Lowest energy at 3 flux quanta per cell in a hexagonal lattice with plane group p6mm

A spinless charge in the infinite plane has H = (−i∇ − A)² + V, with

V = 0.3 C₁ + 0.1 C₂
C₁ = cos(2x − y) + cos(x − 2y) + cos(x + y)
C₂ = cos(3x − 2y) + cos(3x − y) + cos(2x − 3y) + cos(2x + y) + cos(x − 3y) + cos(x + 2y)

The coordinates are the phases bᵢ·r of the cell's reciprocal basis, so ∇² = ∂x² + ∂x∂y + ∂y², with energies in units of ħ²b₁²/2m. Reciprocal vectors G = (h, j) have integer entries, and |G|² = h² + hj + j². Lengths are in units of 1/b₁. The field B = curl A is uniform, and B times the cell's area is 2π × 3. Bound the bottom E₀ of the spectrum.

Bounds are rounded outwards (lower ones down, upper ones up) unless marked ≈, and the factors exp(−X/2) and √(1 − exp(−X)) below are rounded up. Percentages come from the printed numbers.

The cell's area is 4π²/√0.75, so B ≈ 0.4134967, and without V the Landau levels are (2n + 1)B. Term by term V ≥ −(0.3×3 + 0.1×6) = −1.5, and subdividing the cell proves V ≥ v = −0.512. Hence E₀ ≥ B + v ≥ −0.099. By the diamagnetic inequality, E₀ is also at least its value with no field, which plane waves put above −0.045. To mix the two, let K = (−i∇ − A)² ≥ B and write H = 0.8K + (0.2K + V). The bracket is at least the bottom of −0.2∇² + V, which plane waves put above −0.154. So E₀ ≥ 0.8B − 0.154 ≥ 0.176, better than either.

Let P project on the lowest Landau level. It turns a wave exp(iG·r) into exp(−X/2) times a unitary, with X = |G|²/2B. These are the waves of V and V²:

wave | G² | sum of coefficients' sizes ≤ | X | exp(−X/2) ≤
C₁ | 3 | 3 | 3.628 | 0.164
C₂ | 7 | 6 | 8.46 | 0.015
C₃ = cos x + cos y + cos(x − y) | 1 | 3 | 1.21 | 0.547
C₄ = cos 2x + cos 2y + cos(2x − 2y) | 4 | 3 | 4.837 | 0.090
C₅ = cos 3x + cos 3y + cos(3x − 3y) | 9 | 3 | 10.9 | 0.005
C₆ = cos(4x − 2y) + cos(2x − 4y) + cos(2x + 2y) | 12 | 3 | 14.5 | 0.001
C₇ = cos(4x − 3y) + cos(4x − y) + cos(3x − 4y) + cos(3x + y) + cos(x − 4y) + cos(x + 3y) | 13 | 6 | 15.7 | 0.001
C₈ = cos 4x + cos 4y + cos(4x − 4y) | 16 | 3 | 19.3 | 0.001
C₉ = cos(5x − 3y) + cos(5x − 2y) + cos(3x − 5y) + cos(3x + 2y) + cos(2x − 5y) + cos(2x + 3y) | 19 | 6 | 23.0 | 0.001
C₁₀ = cos(5x − 4y) + cos(5x − y) + cos(4x − 5y) + cos(4x + y) + cos(x − 5y) + cos(x + 4y) | 21 | 6 | 25.4 | 0.001
C₁₁ = cos 5x + cos 5y + cos(5x − 5y) | 25 | 3 | 30.2 | 0.001
C₁₂ = cos(6x − 3y) + cos(3x − 6y) + cos(3x + 3y) | 27 | 3 | 32.6 | 0.001
C₁₃ = cos(6x − 4y) + cos(6x − 2y) + cos(4x − 6y) + cos(4x + 2y) + cos(2x − 6y) + cos(2x + 4y) | 28 | 6 | 33.9 | 0.001

So ‖PVP‖ ≤ 0.9×0.164 + 0.6×0.015 = 0.1566. Each wave leaks out of the level with amplitude √(1 − exp(−X)), so the squared coupling to higher levels is at most (0.9×0.987 + 0.6×1)² ≤ 2.216. It's also at most ‖PV²P‖, and
V² = 0.165 + 0.1 C₁ + 0.04 C₂ + 0.07 C₃ + 0.06 C₄ + 0.09 C₅ + 0.055 C₆ + 0.03 C₇ + 0.07 C₈ + 0.03 C₉ + 0.01 C₁₀ + 0.01 C₁₁ + 0.01 C₁₂ + 0.005 C₁₃
makes that at most 0.165 + 0.3×0.164 + 0.24×0.015 + 0.21×0.547 + 0.18×0.09 + 0.27×0.005 + 0.165×0.001 + 0.18×0.001 + 0.21×0.001 + 0.18×0.001 + 0.06×0.001 + 0.03×0.001 + 0.03×0.001 + 0.03×0.001 ≤ 0.352. The two blocks of H are at least B − 0.1566 ≥ 0.2568 and 3B + v ≥ 0.7284. The 2×2 matrix with that diagonal and squared coupling 0.352 gives E₀ ≥ −0.146, which is no improvement. From above, the level's Gaussian state damps each wave by exp(−X). Centred at (0, 2/3)π, where C₁ ≈ −1.50 and C₂ ≈ 0, it gives E₀ ≤ 0.402.

The unitaries for (1, 0) and (0, 1) commute up to exp(±2πi × 1/3), so they reduce to 3×3 clock and shift matrices, times phases exp(iθ₁) and exp(iθ₂). Now let P keep N levels. At each θ, Ritz's method gives an upper bound. Any E < (2N + 1)B + v is a lower one if no eigenvalue falls below it on subtracting [PV²P − (PVP)²]/[(2N + 1)B + v − E] (Schur). The best state's energy is stationary in θ, so a grid of half-spacing δ misses it by at most ½Σ|V(G)|(|h| + |j|)²δ² ≈ 8.30δ², an allowance that the lower bounds include.

N | (2N + 1)B + v | E₀ ≥ | E₀ ≤ | width/(B − E₀) | allowance for θ | time
1 | 0.73 | 0.056 | 0.267 | 129% | 0.0031 | 1.0 s
2 | 1.56 | 0.197 | 0.267 | 43% | 0.00035 | 0.9 s
4 | 3.21 | 0.234 | 0.267 | 20% | 0.00035 | 1.1 s
8 | 6.52 | 0.2486 | 0.2514 | 1.7% | 3.9×10⁻⁵ | 2.7 s
20 | 16.44 | 0.249640 | 0.249684 | 0.027% | 3.9×10⁻⁵ | 8.1 s

So 0.249640 ≤ E₀ ≤ 0.249684, and the lattice lowers the energy by between 0.163812 and 0.163857. The lowest level's upper bound alone finds 89% of the proved 0.163812. At other fields:

flux quanta | B | E₀ | B − E₀
0 | 0 | [−0.045, −0.044] | [0.044, 0.045]
2 | 0.2757 | [0.185, 0.187] | [0.088, 0.091]
3 | 0.4134967 | [0.249640, 0.249684] | [0.163812, 0.163857]
6 | 0.82699 | [0.606, 0.608] | [0.218, 0.221]